Conserved strings in an Ising model with transverse fields on some sites on a graph of five sites and seven bonds

Each site has a spin ½ with Pauli matrices X, Y, Z, and a string is a product of these. Find the lowest eigenvalue E₀, and the next, of
  (a) H = −Z₁Z₂ − Z₁Z₃ − 2Z₁Z₄ − Z₂Z₃ − 2Z₂Z₄ − 2Z₃Z₄ − 2Z₄Z₅ − 3X₅
  (b) H = Z₁Z₂ + Z₁Z₃ + Z₁Z₄ + Z₂Z₃ + Z₂Z₄ + Z₃Z₄ + Z₄Z₅ − 3X₄
  (c) H = −2Z₁Z₂ − 2Z₁Z₃ − 3Z₁Z₄ − 2Z₂Z₃ − 3Z₂Z₄ − 3Z₃Z₄ − Z₄Z₅ − 4X₁
  (d) H = −Z₁Z₂ − Z₁Z₃ − Z₁Z₄ − Z₂Z₃ − Z₂Z₄ − Z₃Z₄ − Z₄Z₅ − 2X₅

Lower bounds are rounded down. Percentages come from the rounded numbers as printed.

(a) A sum Σ aP of mutually anticommuting strings squares to Σ a², so it is at least −√(Σ a²). Splitting the terms into such groups,
  −3X₅ − 2Z₄Z₅ ≥ −√(9 + 4) = −√13
  −Z₁Z₂ − Z₁Z₃ − Z₂Z₃ − 2Z₁Z₄ − 2Z₂Z₄ − 2Z₃Z₄ ≥ −9 (term by term)
and E₀ ≥ −9 − √13 ≥ −12.6056.

The independent strings q₁ = Z₁Z₂, q₂ = Z₁Z₃ and q₃ = Z₁Z₄ commute with each other and with every term, so each can be set to ±1. Since Z₁Z₂ = q₁, Z₁Z₃ = q₂, Z₁Z₄ = q₃, Z₂Z₃ = q₁q₂, Z₂Z₄ = q₁q₃, Z₃Z₄ = q₂q₃,
  H = −q₁ − q₂ − 2q₃ − q₁q₂ − 2q₁q₃ − 2q₂q₃ − 2Z₄Z₅ − 3X₅.
Here Z₄Z₅ and X₅ anticommute. In a sector their sum is traceless, and gives a square root with either sign.

Each row is a sector. Its lowest level is the constant, if any, minus the length of each vector of coefficients.
q₁ q₂ q₃ | constant | coefficients of Z₄Z₅, X₅ | lowest level
+ + + | −9 | (−2, −3) | −9 − √13 ≈ −12.606
+ + − | 3 | (−2, −3) | 3 − √13 ≈ −0.606
+ − + | −1 | (−2, −3) | −1 − √13 ≈ −4.606
+ − − | 3 | (−2, −3) | 3 − √13 ≈ −0.606
− + + | −1 | (−2, −3) | −1 − √13 ≈ −4.606
− + − | 3 | (−2, −3) | 3 − √13 ≈ −0.606
− − + | 3 | (−2, −3) | 3 − √13 ≈ −0.606
− − − | −1 | (−2, −3) | −1 − √13 ≈ −4.606

Each choice of the q's and of the roots' signs holds two states. So E₀ = −9 − √13 ≈ −12.6056, with two states. The next level is −9 + √13, from a positive root in the row (+ + +), and the gap is 2√13 ≈ 7.2111. The first bound was already exact.

(b) Grouping the terms,
  −3X₄ + Z₁Z₄ ≥ −√(9 + 1) = −√10
  Z₁Z₂ + Z₁Z₃ + Z₂Z₃ + Z₂Z₄ + Z₃Z₄ + Z₄Z₅ ≥ −6 (term by term)
and E₀ ≥ −6 − √10 ≥ −9.1623.

The independent strings q₁ = Z₁Z₂, q₂ = Z₁Z₃ and q₃ = Z₁Z₅ commute with each other and with every term, so each can be set to ±1. Since Z₂Z₄ = q₁·Z₁Z₄, Z₃Z₄ = q₂·Z₁Z₄, Z₄Z₅ = q₃·Z₁Z₄, Z₁Z₂ = q₁, Z₁Z₃ = q₂, Z₂Z₃ = q₁q₂,
  H = q₁ + q₂ + q₁q₂ + (1 + q₁ + q₂ + q₃)Z₁Z₄ − 3X₄.
Here Z₁Z₄ and X₄ anticommute. In a sector their sum is traceless, and gives a square root with either sign.

q₁ q₂ q₃ | constant | coefficients of Z₁Z₄, X₄ | lowest level
+ + + | 3 | (4, −3) | −2
+ + − | 3 | (2, −3) | 3 − √13 ≈ −0.606
+ − + | −1 | (2, −3) | −1 − √13 ≈ −4.606
+ − − | −1 | (0, −3) | −4
− + + | −1 | (2, −3) | −1 − √13 ≈ −4.606
− + − | −1 | (0, −3) | −4
− − + | −1 | (0, −3) | −4
− − − | −1 | (−2, −3) | −1 − √13 ≈ −4.606

Each choice of the q's and of the roots' signs holds two states. So E₀ = −1 − √13 ≈ −4.6056, with six states. The next level is −4, and the gap is −3 + √13 ≈ 0.6056. The first bound was 99% too low.

(c) Grouping the terms,
  −4X₁ − 3Z₁Z₄ ≥ −√(16 + 9) = −5
  −2Z₁Z₂ − 2Z₁Z₃ − 2Z₂Z₃ − 3Z₂Z₄ − 3Z₃Z₄ − Z₄Z₅ ≥ −13 (term by term)
and E₀ ≥ −18.

The independent strings q₁ = Z₂Z₃, q₂ = Z₂Z₄ and q₃ = Z₄Z₅ commute with each other and with every term, so each can be set to ±1. Since Z₁Z₃ = q₁·Z₁Z₂, Z₁Z₄ = q₂·Z₁Z₂, Z₂Z₃ = q₁, Z₂Z₄ = q₂, Z₃Z₄ = q₁q₂, Z₄Z₅ = q₃,
  H = −2q₁ − 3q₂ − 3q₁q₂ − q₃ + (−2 − 2q₁ − 3q₂)Z₁Z₂ − 4X₁.
Here Z₁Z₂ and X₁ anticommute. In a sector their sum is traceless, and gives a square root with either sign.

q₁ q₂ q₃ | constant | coefficients of Z₁Z₂, X₁ | lowest level
+ + + | −9 | (−7, −4) | −9 − √65 ≈ −17.062
+ + − | −7 | (−7, −4) | −7 − √65 ≈ −15.062
+ − + | 3 | (−1, −4) | 3 − √17 ≈ −1.123
+ − − | 5 | (−1, −4) | 5 − √17 ≈ 0.877
− + + | 1 | (−3, −4) | −4
− + − | 3 | (−3, −4) | −2
− − + | 1 | (3, −4) | −4
− − − | 3 | (3, −4) | −2

Each choice of the q's and of the roots' signs holds two states. So E₀ = −9 − √65 ≈ −17.0623, with two states. The next level is −7 − √65, and the gap is 2. The first bound was 5.5% too low.

(d) Grouping the terms,
  −2X₅ − Z₄Z₅ ≥ −√(4 + 1) = −√5
  −Z₁Z₂ − Z₁Z₃ − Z₂Z₃ − Z₁Z₄ − Z₂Z₄ − Z₃Z₄ ≥ −6 (term by term)
and E₀ ≥ −6 − √5 ≥ −8.2361.

The independent strings q₁ = Z₁Z₂, q₂ = Z₁Z₃ and q₃ = Z₁Z₄ commute with each other and with every term, so each can be set to ±1. Since Z₁Z₂ = q₁, Z₁Z₃ = q₂, Z₁Z₄ = q₃, Z₂Z₃ = q₁q₂, Z₂Z₄ = q₁q₃, Z₃Z₄ = q₂q₃,
  H = −q₁ − q₂ − q₃ − q₁q₂ − q₁q₃ − q₂q₃ − Z₄Z₅ − 2X₅.
Here Z₄Z₅ and X₅ anticommute. In a sector their sum is traceless, and gives a square root with either sign.

q₁ q₂ q₃ | constant | coefficients of Z₄Z₅, X₅ | lowest level
+ + + | −6 | (−1, −2) | −6 − √5 ≈ −8.236
+ + − | 0 | (−1, −2) | −√5 ≈ −2.236
+ − + | 0 | (−1, −2) | −√5 ≈ −2.236
+ − − | 2 | (−1, −2) | 2 − √5 ≈ −0.236
− + + | 0 | (−1, −2) | −√5 ≈ −2.236
− + − | 2 | (−1, −2) | 2 − √5 ≈ −0.236
− − + | 2 | (−1, −2) | 2 − √5 ≈ −0.236
− − − | 0 | (−1, −2) | −√5 ≈ −2.236

Each choice of the q's and of the roots' signs holds two states. So E₀ = −6 − √5 ≈ −8.2361, with two states. The next level is −6 + √5, from a positive root in the row (+ + +), and the gap is 2√5 ≈ 4.4721. The first bound was already exact.